# Selected configuration interaction with a rigorous bound on everything left out: 8 electrons in 6 orbitals of [NC···H···F]⁻ with H 1.07 Å from C and 2.22 Å from F

The reacting complex [NC···H···F]⁻, with H 1.07 Å from C and 2.22 Å from F, in a straight line. It lies along z. Bond lengths in Å: C–N 1.14. We keep 8 electrons in 6 localized RHF/def2-SVP orbitals, and freeze the other 16. Filled in the mean field: 1 = sp(N), 2 = σ(H–C), 3 = πx(C–N), 4 = πy(C–N). Empty: 5 = πx*(C–N), 6 = πy*(C–N). The exchange integrals (pq|pq) listed below are rounded up, to keep the repulsion positive.

H = Σ h_pq E_pq + ½ Σ (pq|rs) (E_pq E_rs − δ_qr E_ps), where E_pq = a†_p↑ a_q↑ + a†_p↓ a_q↓. It is defined by these rounded integrals, in units of 10 millihartree, with h_pq = h_qp and (pq|rs) = (qp|rs) = (rs|pq). Any others are zero.
h11 = −359, h22 = −331, h33 = −351, h44 = −351, h55 = −319, h66 = −319, h12 = 3, h35 = 20, h46 = 20
(11|11) = 75, (11|22) = 25, (11|33) = 49, (11|44) = 49, (11|55) = 49, (11|66) = 49, (22|22) = 71, (22|33) = 38, (22|44) = 38, (22|55) = 44, (22|66) = 44, (33|33) = 53, (33|44) = 49, (33|55) = 53, (33|66) = 49, (44|44) = 53, (44|55) = 49, (44|66) = 53, (55|55) = 56, (55|66) = 51, (66|66) = 56
(12|12) = 1, (13|13) = 4, (14|14) = 4, (15|15) = 6, (16|16) = 6, (23|23) = 2, (24|24) = 2, (25|25) = 5, (26|26) = 5, (34|34) = 3, (35|35) = 16, (36|36) = 2, (45|45) = 2, (46|46) = 16, (56|56) = 3
(11|12) = −1, (11|35) = −17, (11|46) = −17, (22|12) = 1, (22|35) = 12, (22|46) = 12, (33|35) = −4, (33|46) = −4, (44|35) = −4, (44|46) = −4, (55|35) = −2, (55|46) = −2, (66|35) = −2, (66|46) = −2
(13|15) = −4, (14|16) = −4, (15|25) = −1, (16|26) = −1, (23|25) = 2, (24|26) = 2, (34|56) = 2, (35|46) = 12, (36|45) = 1

Proved bounds are rounded outwards, and the gaps between them come from the printed numbers. Means, estimates and other approximate numbers below are rounded one at a time, so a list of them can miss its exact total in the last digit, and one that shows as zero may just be small.

Let E be the lowest energy of 8 electrons with total spin 0. Diagonalizing H among a few configurations gives an upper bound, and second-order perturbation theory estimates what the others add. The aim is to turn that estimate into a lower bound, without using any matrix element between two of the others. Write n1 = E_11, T12 = E_12 + E_21 and so on.

## A cheap bound that depends only on the occupations

Let δn = n − (2, 2, 2, 2, 0, 0), and let X_pq be δn_p for p = q and T_pq for p < q. Let W = ½ Σ (pq|rs) X_pq X_rs, summed over p ≤ q and r ≤ s. Then H − W is a one-electron operator, which is h plus the mean field's Hartree potential, less its Hartree energy and the self-interaction ½ Σ (pr|rq) E_pq:
H − W = −1630 − 11 δn1 − 30 δn2 − 13 δn3 − 13 δn4 + 27 δn5 + 27 δn6 + 4 T12 − 2 T35 − 2 T46
Completing the square on each T in W leaves a screened repulsion between the δn alone. Rounded, with its diagonal lowered until an exact Cholesky factorization shows that W − W′ is a sum of squares, it is
W′ = 25.5 δn1² + 29 δn2² + 25 δn3² + 25 δn4² + 27 δn5² + 27 δn6² + 41 δn1 δn2 + 44 δn1 δn3 + 44 δn1 δn4 + 47 δn1 δn5 + 47 δn1 δn6 + 41 δn2 δn3 + 41 δn2 δn4 + 46 δn2 δn5 + 46 δn2 δn6 + 48 δn3 δn4 + 52 δn3 δn5 + 48 δn3 δn6 + 48 δn4 δn5 + 52 δn4 δn6 + 51 δn5 δn6
Squaring a_p ± a_q and its adjoint shows that ±T_pq is at most n_p + n_q, at most 4 − n_p − n_q, and so at most 2. Bound each T in H − W by the first of these if the mean field puts fewer than two electrons in p and q, by the second if it puts more, and otherwise by 2. Then H ≥ M, where
M = −1638 − 7 δn1 − 26 δn2 − 13 δn3 − 13 δn4 + 27 δn5 + 27 δn6 + W′

From here on, write the occupations in a row, and measure energies from that of the mean-field determinant 222200, which is −1572. M is −66 there, so it is a poor bound by itself. But it is positive for most occupations, and only nine of the 90 ways to occupy the orbitals with this spin have M ≤ 0:
222200: −66, 222110: −22, 222101: −26, 221210: −26, 221201: −22, 212210: −3, 212201: −3, 122210: −26.5, 122201: −26.5

## Completing the square on the coupling

Let P project on some chosen occupations, with all their spin couplings, and Q on the rest. Take an energy L below the M of all the rest, and let D = Q (M − L) Q and C = Q H P. Then
H − L = (D + C)† D⁻¹ (D + C) + Q (H − M) Q + [P (H − L) P − C† D⁻¹ C].
The first two terms are nonnegative, so E ≥ L whenever the small matrix in brackets is. That matrix is second-order perturbation theory, with M in its denominators in place of the true energies. In each round below, the matrix in brackets was checked to be positive in exact arithmetic, and the upper bound, which is the lowest eigenvalue of PHP rounded up, was checked too. We stop if the two bounds differ by less than 1 millihartree plus 12% of the upper bound's size. Start with P as the occupations just listed.

## Round 1

P has nine states. The upper bound is 0.00, and the highest L that works is −26.93. The lowest eigenvector x of the matrix in brackets has its main weights of about 1.00 on 222200.
For the main occupations outside P, the table shows the length v of the part of Hx that has them, the mean energy H̄ of that part, and how much it lowers the energy of x in perturbation theory and in the bound. The table has up to ten of them, those for which its last column is largest.

| occupations | v | H̄ | M | v²/(H̄ − L) | v²/(M − L) |
| --- | --- | --- | --- | --- | --- |
| 222020 | 2.00 | 71.0 | 30 | 0.04 | 0.07 |
| 222002 | 16.08 | 83.0 | 14 | 2.35 | 6.32 |
| 221111 | 23.24 | 113.0 | 17 | 3.86 | 12.29 |
| 220220 | 16.08 | 83.0 | 14 | 2.35 | 6.32 |
| 220202 | 2.00 | 71.0 | 30 | 0.04 | 0.07 |
| 202220 | 4.89 | 171.0 | 80 | 0.12 | 0.22 |
| 202202 | 4.89 | 171.0 | 80 | 0.12 | 0.22 |
| 112220 | 1.41 | 101.0 | 38.5 | 0.02 | 0.03 |
| 022220 | 6.20 | 125.0 | 24 | 0.25 | 0.75 |
| 022202 | 6.20 | 125.0 | 24 | 0.25 | 0.75 |

Summed over everything outside P, with unrounded values, the energy of x is lowered by about 9.45 in perturbation theory and by 27.14 in the bound.
In the table, the difference is largest for 222002, 221111 and 220220, so move those into P.

## Round 2

P has 13 states. The upper bound is −7.85, and the highest L that works is −10.74. The lowest eigenvector x of the matrix in brackets has its main weights of about 0.94 on 222200, 0.02 on 222002, 0.02 on 221111 and 0.02 on 220220.

| occupations | v | H̄ | M | v²/(H̄ − L) | v²/(M − L) |
| --- | --- | --- | --- | --- | --- |
| 222020 | 1.64 | 71.0 | 30 | 0.03 | 0.07 |
| 220202 | 1.64 | 71.0 | 30 | 0.03 | 0.07 |
| 220121 | 1.26 | 141.0 | 60 | 0.01 | 0.02 |
| 220022 | 7.82 | 170.0 | 106 | 0.34 | 0.52 |
| 202220 | 4.55 | 171.0 | 80 | 0.11 | 0.23 |
| 202202 | 4.55 | 171.0 | 80 | 0.11 | 0.23 |
| 112220 | 1.37 | 101.0 | 38.5 | 0.02 | 0.04 |
| 112202 | 1.37 | 101.0 | 38.5 | 0.02 | 0.04 |
| 022220 | 5.33 | 125.0 | 24 | 0.21 | 0.82 |
| 022202 | 5.33 | 125.0 | 24 | 0.21 | 0.82 |

Summed over everything outside P, with unrounded values, the energy of x is lowered by about 1.12 in perturbation theory and by 2.90 in the bound.
In the table, the difference is largest for 220022, 022220 and 022202, so move those into P.

## Round 3

P has 16 states. The upper bound is −8.60, and the highest L that works is −9.44. The lowest eigenvector x of the matrix in brackets has its main weights of about 0.93 on 222200, 0.02 on 222002, 0.02 on 221111 and 0.02 on 220220.

Summed over everything outside P, with unrounded values, the energy of x is lowered by about 0.41 in perturbation theory and by 0.88 in the bound.
The two bounds are now close, so stop here.

## Result

So −1581.44 ≤ E ≤ −1580.60 is proved for this Hamiltonian. The window is 0.84 wide (about 8.4 millihartree), against the 8.6 by which the upper bound lies below the mean-field determinant. Diagonalizing in floating point gives E ≈ −1580.98, which isn't part of the proof.

# The same method for 8 electrons in 6 orbitals of [NC···H···F]⁻ with H 1.29 Å from C and 1.16 Å from F

The reacting complex [NC···H···F]⁻, with H 1.29 Å from C and 1.16 Å from F, in a straight line. It lies along z. Bond lengths in Å: C–N 1.14. We keep 8 electrons in 6 localized RHF/def2-SVP orbitals, and freeze the other 16. Filled in the mean field: 1 = sp(N), 2 = σ(H–C), 3 = πx(C–N), 4 = πy(C–N). Empty: 5 = πx*(C–N), 6 = πy*(C–N). The exchange integrals (pq|pq) listed below are rounded up, to keep the repulsion positive.

H = Σ h_pq E_pq + ½ Σ (pq|rs) (E_pq E_rs − δ_qr E_ps), where E_pq = a†_p↑ a_q↑ + a†_p↓ a_q↓. It is defined by these rounded integrals, in millihartree, with h_pq = h_qp and (pq|rs) = (qp|rs) = (rs|pq). Any others are zero.
h11 = −3515, h22 = −3048, h33 = −3410, h44 = −3410, h55 = −3075, h66 = −3075, h12 = 36, h35 = 220, h46 = 220
(11|11) = 746, (11|22) = 257, (11|33) = 487, (11|44) = 487, (11|55) = 481, (11|66) = 481, (22|22) = 654, (22|33) = 379, (22|44) = 379, (22|55) = 452, (22|66) = 452, (33|33) = 530, (33|44) = 486, (33|55) = 522, (33|66) = 484, (44|44) = 530, (44|55) = 484, (44|66) = 522, (55|55) = 555, (55|66) = 511, (66|66) = 555
(12|12) = 1, (13|13) = 40, (14|14) = 40, (15|15) = 50, (16|16) = 50, (23|23) = 22, (24|24) = 22, (25|25) = 50, (26|26) = 50, (34|34) = 22, (35|35) = 147, (36|36) = 15, (45|45) = 15, (46|46) = 147, (56|56) = 22
(11|12) = −4, (11|35) = −163, (11|46) = −163, (22|12) = 5, (22|35) = 113, (22|46) = 113, (33|12) = −4, (33|35) = −49, (33|46) = −42, (44|12) = −4, (44|35) = −42, (44|46) = −49, (55|12) = −4, (55|35) = −12, (55|46) = −12, (66|12) = −4, (66|35) = −12, (66|46) = −12
(12|35) = 2, (12|46) = 2, (13|15) = −41, (13|23) = −3, (13|25) = 3, (14|16) = −41, (14|24) = −3, (14|26) = 3, (15|23) = −3, (15|25) = −13, (16|24) = −3, (16|26) = −13, (23|25) = 30, (24|26) = 30, (34|36) = −3, (34|45) = −3, (34|56) = 19, (35|46) = 117, (36|45) = 14

Let E be the lowest energy of 8 electrons with total spin 0.

## A cheap bound that depends only on the occupations

Let δn = n − (2, 2, 2, 2, 0, 0), and let X_pq be δn_p for p = q and T_pq for p < q. Let W = ½ Σ (pq|rs) X_pq X_rs, summed over p ≤ q and r ≤ s. Then H − W is a one-electron operator, which is h plus the mean field's Hartree potential, less its Hartree energy and the self-interaction ½ Σ (pr|rq) E_pq:
H − W = −15224 − 24.5 δn1 − 109.5 δn2 − 34 δn3 − 34 δn4 + 383.5 δn5 + 383.5 δn6 + 37.5 T12 − 24.5 T35 − 24.5 T46
Completing the square on each T in W leaves a screened repulsion between the δn alone. Rounded, with its diagonal lowered until an exact Cholesky factorization shows that W − W′ is a sum of squares, it is
W′ = 270.5 δn1² + 272.5 δn2² + 250.5 δn3² + 250.5 δn4² + 269 δn5² + 269 δn6² + 402 δn1 δn2 + 426 δn1 δn3 + 426 δn1 δn4 + 460 δn1 δn5 + 460 δn1 δn6 + 429 δn2 δn3 + 429 δn2 δn4 + 475 δn2 δn5 + 475 δn2 δn6 + 460 δn3 δn4 + 505 δn3 δn5 + 467 δn3 δn6 + 467 δn4 δn5 + 505 δn4 δn6 + 495 δn5 δn6
Squaring a_p ± a_q and its adjoint shows that ±T_pq is at most n_p + n_q, at most 4 − n_p − n_q, and so at most 2. Bound each T in H − W by the first of these if the mean field puts fewer than two electrons in p and q, by the second if it puts more, and otherwise by 2. Then H ≥ M, where
M = −15322 + 13 δn1 − 72 δn2 − 34 δn3 − 34 δn4 + 383.5 δn5 + 383.5 δn6 + W′

From here on, write the occupations in a row, and measure energies from that of the mean-field determinant 222200, which is −14700. M is −622 there, so it is a poor bound by itself. But it is positive for most occupations, and only nine of the 90 ways to occupy the orbitals with this spin have M ≤ 0:
222200: −622, 222110: −152, 222101: −190, 221210: −190, 221201: −152, 212210: −100, 212201: −100, 122210: −172, 122201: −172

## Completing the square on the coupling

In each round below, the matrix in brackets was checked to be positive in exact arithmetic, and the upper bound, which is the lowest eigenvalue of PHP rounded up, was checked too. Start with P as the occupations just listed.

## Round 1

P has nine states. The upper bound is 0.0, and the highest L that works is −212.0. The lowest eigenvector x of the matrix in brackets has its main weights of about 1.00 on 222200.

| occupations | v | H̄ | M | v²/(H̄ − L) | v²/(M − L) |
| --- | --- | --- | --- | --- | --- |
| 222020 | 15.2 | 781 | 423 | 0.2 | 0.4 |
| 222002 | 149.1 | 893 | 271 | 20.1 | 46.0 |
| 221111 | 224.6 | 1165 | 263 | 36.6 | 106.2 |
| 220220 | 149.1 | 893 | 271 | 20.1 | 46.0 |
| 202220 | 48.1 | 1401 | 555 | 1.4 | 3.0 |
| 202202 | 48.1 | 1401 | 555 | 1.4 | 3.0 |
| 112220 | 18.4 | 926 | 355 | 0.3 | 0.6 |
| 112202 | 18.4 | 926 | 355 | 0.3 | 0.6 |
| 022220 | 52.4 | 1335 | 437 | 1.8 | 4.2 |
| 022202 | 52.4 | 1335 | 437 | 1.8 | 4.2 |

Summed over everything outside P, with unrounded values, the energy of x is lowered by about 84.6 in perturbation theory and by 215.1 in the bound.
In the table, the difference is largest for 222002, 221111 and 220220, so move those into P.

## Round 2

P has 13 states. The upper bound is −67.4, and the highest L that works is −88.3. The lowest eigenvector x of the matrix in brackets has its main weights of about 0.95 on 222200 and 0.02 on 221111.

| occupations | v | H̄ | M | v²/(H̄ − L) | v²/(M − L) |
| --- | --- | --- | --- | --- | --- |
| 222020 | 14.5 | 781 | 423 | 0.2 | 0.4 |
| 221012 | 21.8 | 1510 | 745 | 0.3 | 0.6 |
| 220121 | 21.8 | 1510 | 745 | 0.3 | 0.6 |
| 220022 | 68.1 | 1874 | 1248 | 2.4 | 3.5 |
| 202220 | 45.9 | 1401 | 555 | 1.4 | 3.3 |
| 202202 | 45.9 | 1401 | 555 | 1.4 | 3.3 |
| 112220 | 17.4 | 926 | 355 | 0.3 | 0.7 |
| 112202 | 17.4 | 926 | 355 | 0.3 | 0.7 |
| 022220 | 44.1 | 1335 | 437 | 1.4 | 3.7 |
| 022202 | 44.1 | 1335 | 437 | 1.4 | 3.7 |

Summed over everything outside P, with unrounded values, the energy of x is lowered by about 9.8 in perturbation theory and by 21.1 in the bound.
In the table, the difference is largest for 220022, 202220, 202202, 022220 and 022202, so move those into P.

## Round 3

P has 18 states. The upper bound is −75.2, and the highest L that works is −79.2. The lowest eigenvector x of the matrix in brackets has its main weights of about 0.94 on 222200 and 0.02 on 221111.

Summed over everything outside P, with unrounded values, the energy of x is lowered by about 2.1 in perturbation theory and by 4.2 in the bound.
The two bounds are now close, so stop here.

## Result

So −14779.2 ≤ E ≤ −14775.2 is proved for this Hamiltonian. The window is 4.0 millihartree wide, against the 75.2 by which the upper bound lies below the mean-field determinant. Diagonalizing in floating point gives E ≈ −14777.0, which isn't part of the proof.

# The same method for two C–N π bonds and two lone pairs of [NC···H···F]⁻ with H 2.35 Å from C and 0.94 Å from F

The reacting complex [NC···H···F]⁻, with H 2.35 Å from C and 0.94 Å from F, in a straight line. It lies along z. Bond lengths in Å: C–N 1.14. We keep 8 electrons in 6 localized RHF/def2-SVP orbitals, and freeze the other 16. Filled in the mean field: 1 = sp(N), 2 = sp(C), 3 = πx(C–N), 4 = πy(C–N). Empty: 5 = πx*(C–N), 6 = πy*(C–N). The exchange integrals (pq|pq) listed below are rounded up, to keep the repulsion positive.

H = Σ h_pq E_pq + ½ Σ (pq|rs) (E_pq E_rs − δ_qr E_ps), where E_pq = a†_p↑ a_q↑ + a†_p↓ a_q↓. It is defined by these rounded integrals, in units of 10 millihartree, with h_pq = h_qp and (pq|rs) = (qp|rs) = (rs|pq). Any others are zero.
h11 = −347, h22 = −280, h33 = −335, h44 = −335, h55 = −299, h66 = −299, h12 = 4, h35 = 24, h46 = 24
(11|11) = 74, (11|22) = 26, (11|33) = 49, (11|44) = 49, (11|55) = 47, (11|66) = 47, (22|22) = 59, (22|33) = 37, (22|44) = 37, (22|55) = 45, (22|66) = 45, (33|33) = 53, (33|44) = 48, (33|55) = 52, (33|66) = 48, (44|44) = 53, (44|55) = 48, (44|66) = 52, (55|55) = 55, (55|66) = 51, (66|66) = 55
(12|12) = 1, (13|13) = 4, (14|14) = 4, (15|15) = 5, (16|16) = 5, (23|23) = 3, (24|24) = 3, (25|25) = 6, (26|26) = 6, (34|34) = 3, (35|35) = 15, (36|36) = 2, (45|45) = 2, (46|46) = 15, (56|56) = 3
(11|35) = −16, (11|46) = −16, (22|35) = 11, (22|46) = 11, (33|35) = −5, (33|46) = −4, (44|35) = −4, (44|46) = −5, (55|12) = −1, (55|35) = −1, (55|46) = −1, (66|12) = −1, (66|35) = −1, (66|46) = −1
(13|15) = −4, (14|16) = −4, (15|25) = −1, (16|26) = −1, (23|25) = 3, (24|26) = 3, (34|56) = 2, (35|46) = 12, (36|45) = 1

Let E be the lowest energy of 8 electrons with total spin 0.

## A cheap bound that depends only on the occupations

Let δn = n − (2, 2, 2, 2, 0, 0), and let X_pq be δn_p for p = q and T_pq for p < q. Let W = ½ Σ (pq|rs) X_pq X_rs, summed over p ≤ q and r ≤ s. Then H − W is a one-electron operator, which is h plus the mean field's Hartree potential, less its Hartree energy and the self-interaction ½ Σ (pr|rq) E_pq:
H − W = −1463 + 2.5 δn1 − δn2 − δn3 − δn4 + 42 δn5 + 42 δn6 + 5 T12 − 0.5 T35 − 0.5 T46
Completing the square on each T in W leaves a screened repulsion between the δn alone. Rounded, with its diagonal lowered until an exact Cholesky factorization shows that W − W′ is a sum of squares, it is
W′ = 26.5 δn1² + 24 δn2² + 24.5 δn3² + 24.5 δn4² + 26 δn5² + 26 δn6² + 39 δn1 δn2 + 44 δn1 δn3 + 44 δn1 δn4 + 46 δn1 δn5 + 46 δn1 δn6 + 41 δn2 δn3 + 41 δn2 δn4 + 46 δn2 δn5 + 46 δn2 δn6 + 47 δn3 δn4 + 52 δn3 δn5 + 48 δn3 δn6 + 48 δn4 δn5 + 52 δn4 δn6 + 50 δn5 δn6
Squaring a_p ± a_q and its adjoint shows that ±T_pq is at most n_p + n_q, at most 4 − n_p − n_q, and so at most 2. Bound each T in H − W by the first of these if the mean field puts fewer than two electrons in p and q, by the second if it puts more, and otherwise by 2. Then H ≥ M, where
M = −1465 + 7.5 δn1 + 4 δn2 − δn3 − δn4 + 42 δn5 + 42 δn6 + W′

From here on, write the occupations in a row, and measure energies from that of the mean-field determinant 222200, which is −1407. M is −58 there, so it is a poor bound by itself. But it is positive for most occupations, and only nine of the 90 ways to occupy the orbitals with this spin have M ≤ 0:
222200: −58, 222110: −12.5, 222101: −16.5, 221210: −16.5, 221201: −12.5, 212210: −16, 212201: −16, 122210: −17, 122201: −17

## Completing the square on the coupling

In each round below, the matrix in brackets was checked to be positive in exact arithmetic, and the upper bound, which is the lowest eigenvalue of PHP rounded up, was checked too. Start with P as the occupations just listed.

## Round 1

P has nine states. The upper bound is −0.19, and the highest L that works is −23.30. The lowest eigenvector x of the matrix in brackets has its main weights of about 1.00 on 222200.

| occupations | v | H̄ | M | v²/(H̄ − L) | v²/(M − L) |
| --- | --- | --- | --- | --- | --- |
| 222020 | 2.00 | 82.0 | 38 | 0.04 | 0.07 |
| 222002 | 15.31 | 92.0 | 22 | 2.03 | 5.17 |
| 221111 | 23.59 | 120.0 | 26 | 3.88 | 11.29 |
| 220220 | 15.31 | 92.0 | 22 | 2.03 | 5.17 |
| 220202 | 2.00 | 82.0 | 38 | 0.04 | 0.07 |
| 202220 | 5.82 | 116.0 | 34 | 0.24 | 0.59 |
| 202202 | 5.82 | 116.0 | 34 | 0.24 | 0.59 |
| 112220 | 1.41 | 85.0 | 24 | 0.02 | 0.04 |
| 022220 | 5.22 | 133.0 | 37 | 0.17 | 0.45 |
| 022202 | 5.22 | 133.0 | 37 | 0.17 | 0.45 |

Summed over everything outside P, with unrounded values, the energy of x is lowered by about 8.93 in perturbation theory and by 24.00 in the bound.
In the table, the difference is largest for 222002, 221111 and 220220, so move those into P.

## Round 2

P has 13 states. The upper bound is −6.91, and the highest L that works is −10.20. The lowest eigenvector x of the matrix in brackets has its main weights of about 0.95 on 222200 and 0.02 on 221111.

| occupations | v | H̄ | M | v²/(H̄ − L) | v²/(M − L) |
| --- | --- | --- | --- | --- | --- |
| 222020 | 1.78 | 82.0 | 38 | 0.03 | 0.07 |
| 221012 | 4.52 | 155.0 | 65.5 | 0.12 | 0.27 |
| 220202 | 1.78 | 82.0 | 38 | 0.03 | 0.07 |
| 220121 | 4.52 | 155.0 | 65.5 | 0.12 | 0.27 |
| 220022 | 7.05 | 192.0 | 106 | 0.25 | 0.43 |
| 202220 | 5.63 | 116.0 | 34 | 0.25 | 0.72 |
| 202202 | 5.63 | 116.0 | 34 | 0.25 | 0.72 |
| 112220 | 1.38 | 85.0 | 24 | 0.02 | 0.06 |
| 022220 | 4.22 | 133.0 | 37 | 0.12 | 0.38 |
| 022202 | 4.22 | 133.0 | 37 | 0.12 | 0.38 |

Summed over everything outside P, with unrounded values, the energy of x is lowered by about 1.37 in perturbation theory and by 3.44 in the bound.
In the table, the difference is largest for 221012, 220121, 220022, 202220, 202202, 022220 and 022202, so move those into P.

## Round 3

P has 20 states. The upper bound is −7.98, and the highest L that works is −8.40. The lowest eigenvector x of the matrix in brackets has its main weights of about 0.94 on 222200 and 0.02 on 221111.

Summed over everything outside P, with unrounded values, the energy of x is lowered by about 0.20 in perturbation theory and by 0.43 in the bound.
The two bounds are now close, so stop here.

## Result

So −1415.40 ≤ E ≤ −1414.98 is proved for this Hamiltonian. The window is 0.42 wide (about 4.2 millihartree), against the 7.98 by which the upper bound lies below the mean-field determinant. Diagonalizing in floating point gives E ≈ −1415.15, which isn't part of the proof.